The cost of spin 17 in Pt⁴²⁺

In atomic units and in the continuum, 36 electrons around a fixed charge 78 have H = Σ (pᵢ²/2 − 78/rᵢ) + Σ 1/rᵢⱼ, with 630 pairs. E is the lowest energy, and E′ the lowest with 35 spins up and 1 down (total spin at least 17). Bound Δ = E′ − E.

Final and intermediate bounds are rounded outwards (lower ones down, upper ones up), with their coefficients rounded in the safe direction. Percentages come from the printed numbers.

1. Bare shells. Each spin has n² places at −3042/n². Freely filled, the shells hold 2, 8, 18, 8. At spin 17 they hold 1, 4, 9, 16, 5 up and 1 down. Without repulsion,
E ≥ −3042·(2 + 8/4 + 18/9 + 8/16) = −19773,
E′ ≥ −3042·(2 + 4/4 + 9/9 + 16/16 + 5/25) ≥ −15819.

2. Screened shells. Let v = δ/(e^(δr) − 1). Lowering the centrifugal 1/r² to v² + δv makes −78v solvable (Eckart), with levels −(78/n − nδ/2)²/2 for all ℓ < n. Once n²δ ≥ 156 a level counts as 0, which is higher. The two fillings give at least
S = −(78 − δ/2)² − 4(39 − δ)² − 9(26 − 3δ/2)² = −18252 + 1092δ − 49δ²/2, if δ ≥ 39/4, which unbinds n = 4 and leaves 8 of the 36 at zero energy;
S′ = −(78 − δ/2)² − 2(39 − δ)² − (9/2)(26 − 3δ/2)² − 8(39/2 − 2δ)² = −15210 + 1209δ − 355δ²/8, if δ ≥ 6.24, which unbinds n = 5 and leaves 5 of the 36 at zero energy.
A cloud with potential Q(1/r − v) turns p²/2 − 78/r into Q/78 of the screened operator plus 1 − Q/78 of the bare one, and each is filled separately.

3. Onsager's inequality. The kernel (1 − e^(−μr))/r < 1/r is positive definite, and completing its square about a potential u(r)/r with u(0) = 0 gives Σ 1/rᵢⱼ ≥ Σ u(rᵢ)/rᵢ − ½∫(u′² + u″²/μ²)dr − 18μ. For u = Q(1 − rv) the integral term is Q²(δ + δ³/(5μ²))(15 − π²)/36, and (15 − π²)/36 < 1/7. Here and below, the rows show each energy's best Q from a scan of integers, and one other.
Q = 36, μ = 1.6δ: E ≥ (6/13)S − (7/13)·19773 − (1296/7 + 1296/(35·1.6²) + 36·1.6/2)δ ≥ −19071 + 275.5δ − 11.31δ², at least −17394 for δ = 12.
Q = 40, μ = 1.7δ: E ≥ (20/39)S − (19/39)·19773 − (1600/7 + 1600/(35·1.7²) + 36·1.7/2)δ ≥ −18993 + 285.0δ − 12.57δ², at least −17379 for δ = 11.
Q = 36, μ = 1.6δ: E′ ≥ (6/13)S′ − (7/13)·15819 − (1296/7 + 1296/(35·1.6²) + 36·1.6/2)δ ≥ −15538 + 329.5δ − 20.49δ², at least −14214 for δ = 8.
Q = 40, μ = 1.7δ: E′ ≥ (20/39)S′ − (19/39)·15819 − (1600/7 + 1600/(35·1.7²) + 36·1.7/2)δ ≥ −15507 + 345.0δ − 22.76δ², at least −14200 for δ = 7.6.

4. Trial states. For this bound, take the fillings 1s² 2p⁶ 2s² 3d¹⁰ 3s² 3p⁶ 4f⁸ and 1s² 2p³ 2s¹ 3d⁵ 3s¹ 3p³ 4f⁷ 4s¹ 4p³ 4d⁵ 5g⁵, which needn't be the atom's own. Average over determinants and drop exchange. By Newton's theorem each pair repels by at most ⟨1/r⟩ of its later member, so each subshell sees a point charge Z* and can be hydrogenic. Within a nodeless one there is a further factor 1 − C(4n, 2n)/16ⁿ, at most 5/8 for 1s, 0.73 for 2p, 0.78 for 3d, 0.81 for 4f and 0.83 for 5g. Some combination of hydrogenic 3d and 4d is orthogonal to the 3d already chosen, and serves as 4d with energy at most −Z*²/32; likewise for 2s, 3s, 3p, 4s and 4p.
1s²: Z* = 78 − 5/16 = 77.6875, energy −2·77.6875²/2 ≤ −6035
2p⁶: Z* = 78 − 2 − 2.5·0.73 = 74.175, energy −6·74.175²/8 ≤ −4126
2s²: Z* = 78 − 8 − 0.5 = 69.5, energy −2·69.5²/8 ≤ −1207
3d¹⁰: Z* = 78 − 10 − 4.5·0.78 = 64.49, energy −10·64.49²/18 ≤ −2310
3s²: Z* = 78 − 20 − 0.5 = 57.5, energy −2·57.5²/18 ≤ −367
3p⁶: Z* = 78 − 22 − 2.5 = 53.5, energy −6·53.5²/18 ≤ −954
4f⁸: Z* = 78 − 28 − 3.5·0.81 = 47.165, energy −8·47.165²/32 ≤ −556
The sum gives E ≤ −15555.
1s²: Z* = 78 − 5/16 = 77.6875, energy −2·77.6875²/2 ≤ −6035
2p³ (3↑, 0↓): Z* = 78 − 2 − 0.73 = 75.27, energy −3·75.27²/8 ≤ −2124
2s¹ (1↑, 0↓): Z* = 78 − 5 = 73, energy −73²/8 ≤ −666
3d⁵ (5↑, 0↓): Z* = 78 − 6 − 2·0.78 = 70.44, energy −5·70.44²/18 ≤ −1378
3s¹ (1↑, 0↓): Z* = 78 − 11 = 67, energy −67²/18 ≤ −249
3p³ (3↑, 0↓): Z* = 78 − 12 − 1 = 65, energy −3·65²/18 ≤ −704
4f⁷ (7↑, 0↓): Z* = 78 − 15 − 3·0.81 = 60.57, energy −7·60.57²/32 ≤ −802
4s¹ (1↑, 0↓): Z* = 78 − 22 = 56, energy −56²/32 = −98
4p³ (3↑, 0↓): Z* = 78 − 23 − 1 = 54, energy −3·54²/32 ≤ −273
4d⁵ (5↑, 0↓): Z* = 78 − 26 − 2 = 50, energy −5·50²/32 ≤ −390
5g⁵ (5↑, 0↓): Z* = 78 − 31 − 2·0.83 = 45.34, energy −5·45.34²/50 ≤ −205
The sum gives E′ ≤ −12924.

Result: Δ ≥ 15555 − 14200 = 1355 and Δ ≤ 17379 − 12924 = 4455. So the ground state of Pt⁴²⁺ has spin at most 16. The bare shells alone give Δ ≥ −264, so the proof needs the screening. The interval from 1355 to 4455 is 78.4% as wide as the bare value of Δ, which step 1 puts at 19773 − 15819 = 3954. A numerical mean field gives −16195 and −13368, so Δ ≈ 2827 (uncertified).

Second case. The cost of spin 17 in Fl⁷⁸⁺. 36 electrons around a fixed charge 114 have H = Σ (pᵢ²/2 − 114/rᵢ) + Σ 1/rᵢⱼ, with 630 pairs.

1. Bare shells. Each spin has n² places at −6498/n². Freely filled, the shells hold 2, 8, 18, 8. At spin 17 they hold 1, 4, 9, 16, 5 up and 1 down. Without repulsion,
E ≥ −6498·(2 + 8/4 + 18/9 + 8/16) ≥ −42240,
E′ ≥ −6498·(2 + 4/4 + 9/9 + 16/16 + 5/25) ≥ −33790.

2. Screened shells. The two fillings give at least
S = −(114 − δ/2)² − 4(57 − δ)² − 9(38 − 3δ/2)² = −38988 + 1596δ − 49δ²/2, if δ ≥ 57/4, which unbinds n = 4 and leaves 8 of the 36 at zero energy;
S′ = −(114 − δ/2)² − 2(57 − δ)² − (9/2)(38 − 3δ/2)² − 8(57/2 − 2δ)² = −32490 + 1767δ − 355δ²/8, if δ ≥ 9.12, which unbinds n = 5 and leaves 5 of the 36 at zero energy.

3. Onsager's inequality. The kernel (1 − e^(−μr))/r < 1/r is positive definite, and completing its square about a potential u(r)/r with u(0) = 0 gives Σ 1/rᵢⱼ ≥ Σ u(rᵢ)/rᵢ − ½∫(u′² + u″²/μ²)dr − 18μ.
Q = 36, μ = 1.6δ: E ≥ (6/19)S − (13/19)·42240 − (1296/7 + 1296/(35·1.6²) + 36·1.6/2)δ ≥ −41220 + 275.5δ − 7.737δ², at least −38770 for δ = 18.
Q = 40, μ = 1.7δ: E ≥ (20/57)S − (37/57)·42240 − (1600/7 + 1600/(35·1.7²) + 36·1.7/2)δ ≥ −41100 + 285.0δ − 8.597δ², at least −38740 for δ = 17.
Q = 36, μ = 1.6δ: E′ ≥ (6/19)S′ − (13/19)·33790 − (1296/7 + 1296/(35·1.6²) + 36·1.6/2)δ ≥ −33380 + 329.5δ − 14.02δ², at least −31450 for δ = 12.
Q = 40, μ = 1.7δ: E′ ≥ (20/57)S′ − (37/57)·33790 − (1600/7 + 1600/(35·1.7²) + 36·1.7/2)δ ≥ −33340 + 345.0δ − 15.58δ², at least −31440 for δ = 11.

4. Trial states.
1s²: Z* = 114 − 5/16 = 113.6875, energy −2·113.6875²/2 ≤ −12924
2p⁶: Z* = 114 − 2 − 2.5·0.73 = 110.175, energy −6·110.175²/8 ≤ −9103
2s²: Z* = 114 − 8 − 0.5 = 105.5, energy −2·105.5²/8 ≤ −2782
3d¹⁰: Z* = 114 − 10 − 4.5·0.78 = 100.49, energy −10·100.49²/18 ≤ −5610
3s²: Z* = 114 − 20 − 0.5 = 93.5, energy −2·93.5²/18 ≤ −971
3p⁶: Z* = 114 − 22 − 2.5 = 89.5, energy −6·89.5²/18 ≤ −2670
4f⁸: Z* = 114 − 28 − 3.5·0.81 = 83.165, energy −8·83.165²/32 ≤ −1729
The sum is −35789, and rounding up, E ≤ −35780.
1s²: Z* = 114 − 5/16 = 113.6875, energy −2·113.6875²/2 ≤ −12924
2p³ (3↑, 0↓): Z* = 114 − 2 − 0.73 = 111.27, energy −3·111.27²/8 ≤ −4642
2s¹ (1↑, 0↓): Z* = 114 − 5 = 109, energy −109²/8 ≤ −1485
3d⁵ (5↑, 0↓): Z* = 114 − 6 − 2·0.78 = 106.44, energy −5·106.44²/18 ≤ −3147
3s¹ (1↑, 0↓): Z* = 114 − 11 = 103, energy −103²/18 ≤ −589
3p³ (3↑, 0↓): Z* = 114 − 12 − 1 = 101, energy −3·101²/18 ≤ −1700
4f⁷ (7↑, 0↓): Z* = 114 − 15 − 3·0.81 = 96.57, energy −7·96.57²/32 ≤ −2040
4s¹ (1↑, 0↓): Z* = 114 − 22 = 92, energy −92²/32 ≤ −264
4p³ (3↑, 0↓): Z* = 114 − 23 − 1 = 90, energy −3·90²/32 ≤ −759
4d⁵ (5↑, 0↓): Z* = 114 − 26 − 2 = 86, energy −5·86²/32 ≤ −1155
5g⁵ (5↑, 0↓): Z* = 114 − 31 − 2·0.83 = 81.34, energy −5·81.34²/50 ≤ −661
The sum is −29366, and rounding up, E′ ≤ −29360.

Result: Δ ≥ 35780 − 31440 = 4340 and Δ ≤ 38740 − 29360 = 9380. So the ground state of Fl⁷⁸⁺ has spin at most 16. The bare shells already prove this, with Δ ≥ 1990. The interval from 4340 to 9380 is 59.6% as wide as the bare value of Δ, which step 1 puts at 42240 − 33790 = 8450. A numerical mean field gives −36852 and −30101, so Δ ≈ 6751 (uncertified).